A particle in a convex heptagon

The vertices are A(1, 0), B(6, 0), C(9, 2), D(4, 3), E(2, 3), F(0, 2) and G(0, 1). Bound the lowest eigenvalue λ of the continuum −∇² with hard walls.

Bounds are rounded outwards (lower ones down, upper ones up), and mean energies are rounded up. Gaps and errors come from the printed bounds.

Each side has a linear function d that vanishes on it, and a point's distance from it is d/|∇d|.

side | function | length | value at (3, 3/2) | length/distance
AB | d₁ = y | 5 | 3/2 | 10/3
BC | d₂ = 3y + 12 − 2x | √13 | 21/2 | 26/21
CD | d₃ = 19 − x − 5y | √26 | 17/2 | 52/17
DE | d₄ = 3 − y | 2 | 3/2 | 4/3
EF | d₅ = x + 4 − 2y | √5 | 4 | 5/4
FG | d₆ = x | 1 | 3 | 1/3
GA | d₇ = x + y − 1 | √2 | 7/2 | 4/7

The area is S = 20, the perimeter P = 20.355, and the last column adds up to Q = 11.118. As d₁ + d₄ = 3, the inradius is R ≤ 3/(1 + 1) ≤ 1.500. With j = 2.4048255… the first zero of J₀, the classical inequalities for convex regions give:

name | inequality | bound
Hersch | λ ≥ (π/2R)² | 1.096
Makai | λ ≥ (πP/4S)² | 0.6389
Faber–Krahn | λ ≥ πj²/S | 0.9084
Pólya–Szegő | λ ≤ j²Q/2S | 1.608
Pólya | λ ≤ (πP/2S)² | 2.556

Next, |∇ψ|² = (1/10)(∂xψ + 3∂yψ)² + (1/10)(3∂xψ − ∂yψ)². The longest chords in these directions are 1×(1, 3) (between E and A) and 2×(3, −1) (between F and B). On a chord t×v, the squared derivative along v costs at least π²/t², so λ ≥ π²(1/10 + 1/40) ≥ 1.233.

Barta's bound is the infimum of −∇²φ/φ for a positive φ. With φ = d₁^0.8 d₂^0.2 d₃^0.4 d₄^0.6 d₅^0.3 d₆^0.3 d₇^0.3 that ratio is

0.16/d₁² + 2.08/d₂² + 6.24/d₃² + 0.24/d₄² + 1.05/d₅² + 0.21/d₆² + 0.42/d₇² − 0.96/(d₁d₂) + 3.2/(d₁d₃) + 0.96/(d₁d₄) + 0.96/(d₁d₅) − 0.48/(d₁d₇) + 2.08/(d₂d₃) + 0.72/(d₂d₄) + 0.96/(d₂d₅) + 0.24/(d₂d₆) − 0.12/(d₂d₇) − 2.4/(d₃d₄) − 2.16/(d₃d₅) + 0.24/(d₃d₆) + 1.44/(d₃d₇) − 0.72/(d₄d₅) + 0.36/(d₄d₇) − 0.18/(d₅d₆) + 0.18/(d₅d₇) − 0.18/(d₆d₇).

Exact Bernstein coefficients on 14 triangles show it to be at least 0.91. At (3.3, 1.6), where d = (1.6, 10.2, 7.7, 1.4, 4.1, 3.3, 3.9), it is 0.9132. This bound is below Hersch's.

Crouzeix–Raviart elements prove λ₂ ≥ 2.10, so Temple's bound is mean − variance/(2.10 − mean). The trial states are d₁d₂d₃d₄d₅d₆d₇ times a polynomial. The mean energy and variance below belong to the polynomial that is best for Temple, and Rayleigh's upper bound has its own.

degree | terms | mean | variance | Temple | Rayleigh | gap/Rayleigh | time
0 | 1 | 1.929 | 3.21 | no bound | 1.929 | – | 6 ms
1 | 3 | 1.619 | 1.61 | no bound | 1.598 | – | 7 ms
2 | 6 | 1.533 | 1.34 | no bound | 1.484 | – | 9 ms
4 | 15 | 1.500 | 1.22 | no bound | 1.421 | – | 10 ms
6 | 28 | 1.485 | 1.04 | no bound | 1.402 | – | 20 ms
8 | 45 | 1.471 | 0.893 | 0.051 | 1.3948 | 96% | 40 ms

Lehmann–Goerisch with 996 quintic finite-element functions gives 1.389634 ≤ λ ≤ 1.389637. Measured from the latter, Temple's error at degree 8 is about 260 times Rayleigh's. At D, with 168.7°, ψ grows as r^1.07, but these polynomials as r².